Two electrons in a tilted lattice of five wells, in one dimension

Two electrons (ħ = m = 1) move in the continuum between hard walls at x = ±5, in the potential v(x) = −cos(πx) + 0.1x. They have the softened Coulomb repulsion w(r) = 2/√(r² + 0.25). E is the lowest singlet, and E′ the lowest triplet.

Bounds, including those on w, one-electron levels and Onsager's cost, are rounded outwards (lower ones down, upper ones up). Tabulated gaps come from the printed numbers.

The lowest one-electron levels are:
orbital | free wavenumber | energy to first order in v | certified at least
1 | (1/10)π | 0.049 + 0 | −0.216
2 | (1/5)π | 0.197 + 0 | 0.062
3 | (3/10)π | 0.444 + 0 | 0.283
4 | (2/5)π | 0.790 + 0 | 0.512
Dropping w gives E ≥ −2 × 0.216 = −0.432, and w ≥ w(10) ≥ 0.199 raises that to −0.233.

Onsager: w is positive definite, so the two electrons with countercharges 0.5 and 0.4 at −3.5 and 1.75 have energy ≥ 0, self-terms included. In place of their repulsion, v gains 0.5w(|x + 3.5|) + 0.4w(|x − 1.75|), at a cost of ½(2 + 0.5² + 0.4²)w(0) + 0.2w(5.25) ≤ 4.896. The new levels give E ≥ 2 × 0.721 − 4.896 = −3.454, worse than dropping w.

A preliminary trial state gives E ≤ 0.43. Bazley's inequality w ≥ P[P(w + c)⁻¹P]⁻¹P − c holds for any projection P and shift c > 0. If P keeps the orbital products with energy under the cutoff 0.43 + c, all others stay at or above 0.43, and a finite matrix gives the bound. For the orbitals (1,1) alone, ⟨w⟩ ≈ 1.909 would become 1/0.5086 − 0.5 ≈ 1.466 at c = 0.5. The cutoff 0.93 keeps ten singlets and gives 0.427. The final trial state's main configurations in the first eight orbitals have these uncertified weights.
orbitals | energy | in that matrix's lowest state | in the final trial state
(1,3) | −0.216 + 0.283 = 0.067 | 0.3887 | 0.3889
(1,2) | −0.216 + 0.062 = −0.154 | 0.2698 | 0.2703
(2,2) | 2 × 0.062 = 0.124 | 0.1612 | 0.1607
(1,1) | −2 × 0.216 = −0.432 | 0.1376 | 0.1363
(1,4) | −0.216 + 0.512 = 0.296 | 0.0314 | 0.0322
(3,3) | 2 × 0.283 = 0.566 | 0.0055 | 0.0056
(2,4) | 0.062 + 0.512 = 0.574 | 0.0039 | 0.0040
all others | – | 0.0019 | 0.0020

Rayleigh–Ritz gives upper bounds, and gaps are relative to w's effect, 0.860.
c | cutoff | states | lower | upper | gap | time
0.5 | 0.93 | 10 | 0.4272 | 0.4284 | 0.14% | 20 ms
3 | 3.43 | 26 | 0.42781 | 0.42794 | 0.015% | 30 ms
10 | 10.43 | 82 | 0.4278428 | 0.4278446 | 0.00021% | 30 ms
At the fixed cutoff 3.43, c = 0.15 gives 0.427437, c = 1.5 gives 0.427745, c = 3 gives 0.427818 and c = 3.3 gives only the omitted states' 3.43 − 3.3 = 0.13. Altogether 0.4278428 ≤ E ≤ 0.4278446. Even without w, the enclosures of the orbital energies would leave a gap of 6.6×10⁻⁷.

The same method encloses the other state.
state | bound without w | main orbitals and weight | lower | upper | minus E
lowest triplet | −0.154 | (1,2), 63% | 0.4293353 | 0.4293393 | [0.0014907, 0.0014965]

Other repulsions give:
w | E | E′ − E
0.2/√(r² + 0.25) | [−0.25485, −0.25484] | [0.17750, 0.17752]
0.5/√(r² + 0.25) | [−0.05093, −0.05092] | [0.07698, 0.07700]
1/√(r² + 0.25) | [0.15998, 0.16000] | [0.01735, 0.01738]
3/√(r² + 0.25) | [0.64442, 0.64443] | [0.00019, 0.00022]